An electron around a charged core in a spherical shell with Robin walls: local-energy bounds

In effective atomic units, H = −½∇² + 1/r acts in the 3D continuum region 3 < r < 9, with ∂ψ/∂r = 0.25ψ at r = 3 and ∂ψ/∂r = −½ψ at r = 9. Bound E, the lowest level with ℓ = 0, from both sides. Levels are counted within that sector.

Bounds, including intermediate ones, are rounded outwards (lower ones down, upper ones up). Gaps and shortfalls come from the printed numbers.

Since 1/r ≥ 1/9, and the lowest level without it is at least 0.05234, E ≥ 0.1634.

Put r = 3 + 6x and write the radial function as f(x)/r. On 0 < x < 1,
  Hf = [−(1 + 2x)f″ + 24f]/(72 + 144x).
The boundary conditions are f′(0) = (7/2)f(0) and f′(1) = −(7/3)f(1). If f > 0 inside, E lies between the extremes of the local energy e = Hf/f (Barta).

For f = a₀ + a₁x + a₂x² that means 7a₀ − 2a₁ = 0 and 7a₀ + 10a₁ + 13a₂ = 0, so f = 26 + 91x − 84x². Then e = (11 + 35x − 28x²)/(26 + 143x + 98x² − 168x³), which is least near x = 0.90 and greatest at x = 0, so 0.177 ≤ E ≤ 11/26.

Degree 3 allows:
  f = 2 + 7x + 12x² − 15x³,
  f′ = 7 + 24x − 45x²,
  f″ = 24 − 90x,
  e = (4 + 35x + 78x² − 60x³)/(24 + 132x + 312x² + 108x³ − 360x⁴).
Expand both polynomials in x^j(1 − x)^(4 − j):
j | numerator | denominator | ratio
0 | 4 | 24 | 0.1667
1 | 51 | 228 | 0.2237
2 | 207 | 852 | 0.2430
3 | 217 | 1224 | 0.1773
4 | 57 | 216 | 0.2639
The denominators are positive, so f has no other zero and e is a weighted mean of the ratios. Rows 0 and 4, rounded outwards, prove 0.1666 ≤ E ≤ 0.2639.

Degree 7 does better:
  f = 10 + 35x + 42x² − 30x³ − 32x⁴ − 37x⁵ + 52x⁶ − 13x⁷,
  f′ = 35 + 84x − 90x² − 128x³ − 185x⁴ + 312x⁵ − 91x⁶,
  f″ = 84 − 180x − 384x² − 740x³ + 1560x⁴ − 546x⁵,
  e = (78 + 426x + 876x² + 394x³ − 424x⁴ − 1731x⁵ + 1170x⁶ − 156x⁷)/(360 + 1980x + 4032x² + 1944x³ − 3312x⁴ − 3636x⁵ − 792x⁶ + 3276x⁷ − 936x⁸).
Expand both polynomials in x^j(1 − x)^(8 − j):
j | numerator | denominator | ratio
0 | 78 | 360 | 0.21667
1 | 1050 | 4860 | 0.21605
2 | 6042 | 27972 | 0.21600
3 | 18964 | 87876 | 0.21580
4 | 35056 | 161388 | 0.21722
5 | 37311 | 172656 | 0.21610
6 | 21643 | 100008 | 0.21641
7 | 6127 | 28188 | 0.21736
8 | 633 | 2916 | 0.21708
Rows 3 and 7, rounded outwards, prove 0.21580 ≤ E ≤ 0.21737. Subdivision sharpens that to 0.21613 ≤ E ≤ 0.21713, with e least near x = 0.16.

The next level in the sector is Δ ≈ 0.235 higher. Polynomials fitted to flatten e about a numerical solution's energy, checked exactly, give:
degree | lower | upper | gap/Δ | seconds
4 | 0.202 | 0.236 | 0.14 | 0.008
6 | 0.2159 | 0.2174 | 0.0064 | 0.01
8 | 0.2166279 | 0.2166376 | 4.1e-5 | 0.01
10 | 0.2166315 | 0.2166340 | 1.1e-5 | 0.02
13 | 0.216632703 | 0.216632761 | 2.5e-7 | 0.02

At E ≈ 0.21663 the eigenfunction's series begins 1 + 3.5x + 4.20x² − 3.10x³ − 3.06x⁴ − 4.18x⁵, and f/10 begins 1 + 3.5x + 4.2x² − 3x³ − 3.2x⁴ − 3.7x⁵. The printed f of degree 7 has ⟨r⟩ ≈ 6.718, against 6.715 for the eigenfunction (both uncertified). Its bounds are 0.0043 Δ apart, while its mean energy is only 1.2e-6 Δ above E (from unrounded values). The comparison bound falls short of the best upper bound by 0.23 Δ (potential's minimum).

Local-energy bounds on the lowest level at four values of ℓ:
ℓ | lower | upper
0 | 0.21663 | 0.21664
1 | 0.24192 | 0.24193
2 | 0.28883 | 0.28884
3 | 0.35329 | 0.35330
So E lies below every level of ℓ = 1, 2 and 3.